Ground-state positivity for the Ising model in a tilted field on a star with three arms

Each site has a spin ½ with Pauli matrices X, Y, Z, and a string is a product of these. Without a trial state, bound ⟨O⟩ from below in every ground state, for
  (a) H = Z₁Z₂ + Z₁Z₃ + Z₁Z₄ − 2X₁ − 2X₂ − 2X₃ − 2X₄ − Z₁ − Z₂ − Z₃ − Z₄
    O = X₃
  (b) H = 2Z₁Z₂ + 2Z₁Z₃ + 2Z₁Z₄ − 2X₁ − 5X₂ − 5X₃ − 5X₄ − Z₁ − 2Z₂ − 2Z₃ − 2Z₄
    O = X₂
  (c) H = 3Z₁Z₂ + 3Z₁Z₃ + 3Z₁Z₄ − X₁ − 5X₂ − 5X₃ − 5X₄ − Z₁ − Z₂ − Z₃ − Z₄
    O = −Z₁Z₃

Lower bounds are rounded down. Percentages come from the rounded numbers as printed.

(a) No operator A can lower a ground state's energy E₀, so ⟨A†[H, A]⟩ = ⟨A†(H − E₀)A⟩ ≥ 0. Write Re for the Hermitian part. Squares have nonnegative means in any state. A commutator with H has mean 0 in any eigenstate. Take
  A₁ = 3Z₃ − 2iY₃
    [H, A₁] = −4Z₁X₃ + 12iY₃ − 8Z₃ + 4X₃
    Re(A₁†[H, A₁]) = −48 − 8Z₁Z₃ + 52X₃ + 8Z₃
  A₂ = 2X₃ + 2Z₁Z₃ − Z₃ − 4iZ₁Y₃
    A₂†A₂ = 25 + 16Z₁Z₃ − 4Z₁ − 16X₃ + 8Z₁X₃
  i[H, Y₃]/2 = Z₁X₃ + 2Z₃ − X₃, whose mean is 0
Let W = 2Re(A₁†[H, A₁]) + A₂†A₂ − 8(i[H, Y₃]/2), and compare it with O term by term:
operator | coefficient in W | in 96·O
X₃ | 2·52 − 16 − 8·(−1) = 96 | 96
Z₁Z₃ | 2·(−8) + 16 = 0 | 0
Z₃ | 2·8 − 8·2 = 0 | 0
Z₁ | −4 | 0
Z₁X₃ | 8 − 8 = 0 | 0
1 | 2·(−48) + 25 = −71 | 0
So 96·O = W + 71 + 4Z₁. As ⟨W⟩ ≥ 0 and no string's mean exceeds 1 in size, ⟨O⟩ ≥ (71 − 4)/96 = 67/96 ≥ 0.6979.

Numerically (uncertified) the mean is 0.865, of which the bound proves 81%.

(b) Take
  A₁ = 4Z₂ − 3iY₂
    [H, A₁] = −12Z₁X₂ + 40iY₂ − 30Z₂ + 12X₂
    Re(A₁†[H, A₁]) = −240 − 36Z₁Z₂ + 250X₂ + 36Z₂
  A₂ = 3X₂ + 2Z₁Z₂ − Z₂ − 4iZ₁Y₂
    A₂†A₂ = 30 + 24Z₁Z₂ − 4Z₁ − 16X₂ + 8Z₁X₂
  i[H, Y₂]/2 = 2Z₁X₂ + 5Z₂ − 2X₂, whose mean is 0
Let W = 2Re(A₁†[H, A₁]) + 3A₂†A₂ − 14(i[H, Y₂]/2):
operator | in W | in 480·O
X₂ | 2·250 + 3·(−16) − 14·(−2) = 480 | 480
Z₁Z₂ | 2·(−36) + 3·24 = 0 | 0
Z₂ | 2·36 − 14·5 = 2 | 0
Z₁ | 3·(−4) = −12 | 0
Z₁X₂ | 3·8 − 14·2 = −4 | 0
1 | 2·(−240) + 3·30 = −390 | 0
So 480·O = W + 390 − 2Z₂ + 12Z₁ + 4Z₁X₂. Thus ⟨O⟩ ≥ (390 − 2 − 12 − 4)/480 = 0.775.

Numerically the mean is 0.845, of which the bound proves 92%.

(c) Take
  A₁ = 6Y₃ + 3iZ₁X₃ + 5iZ₃ + iX₃
    [H, A₁] = −36iZ₁X₃ − 66Y₃ − 6Y₁X₃ − 60iZ₃ + 12iX₃
    Re(A₁†[H, A₁]) = −792 − 414Z₁Z₃ + 18X₁ + 690X₃ + 6Z₃ − 30Y₁Y₃
  A₂ = 5 − 5X₃ + 2iZ₁Y₃
    A₂†A₂ = 54 − 50X₃ + 20Z₁Z₃
  i[H, Z₁Y₃]/2 = 3X₃ − Y₁Y₃ + 5Z₁Z₃ − Z₁X₃, whose mean is 0
Let W = Re(A₁†[H, A₁]) + 12A₂†A₂ − 30(i[H, Z₁Y₃]/2):
operator | in W | in 324·O
Z₁Z₃ | −414 + 12·20 − 30·5 = −324 | −324
X₁ | 18 | 0
X₃ | 690 + 12·(−50) − 30·3 = 0 | 0
Z₃ | 6 | 0
Y₁Y₃ | −30 − 30·(−1) = 0 | 0
Z₁X₃ | −30·(−1) = 30 | 0
1 | −792 + 12·54 = −144 | 0
So 324·O = W + 144 − 18X₁ − 6Z₃ − 30Z₁X₃. Thus ⟨O⟩ ≥ (144 − 18 − 6 − 30)/324 = 5/18 ≥ 0.2777.

Numerically the mean is 0.538, of which the bound proves 52%.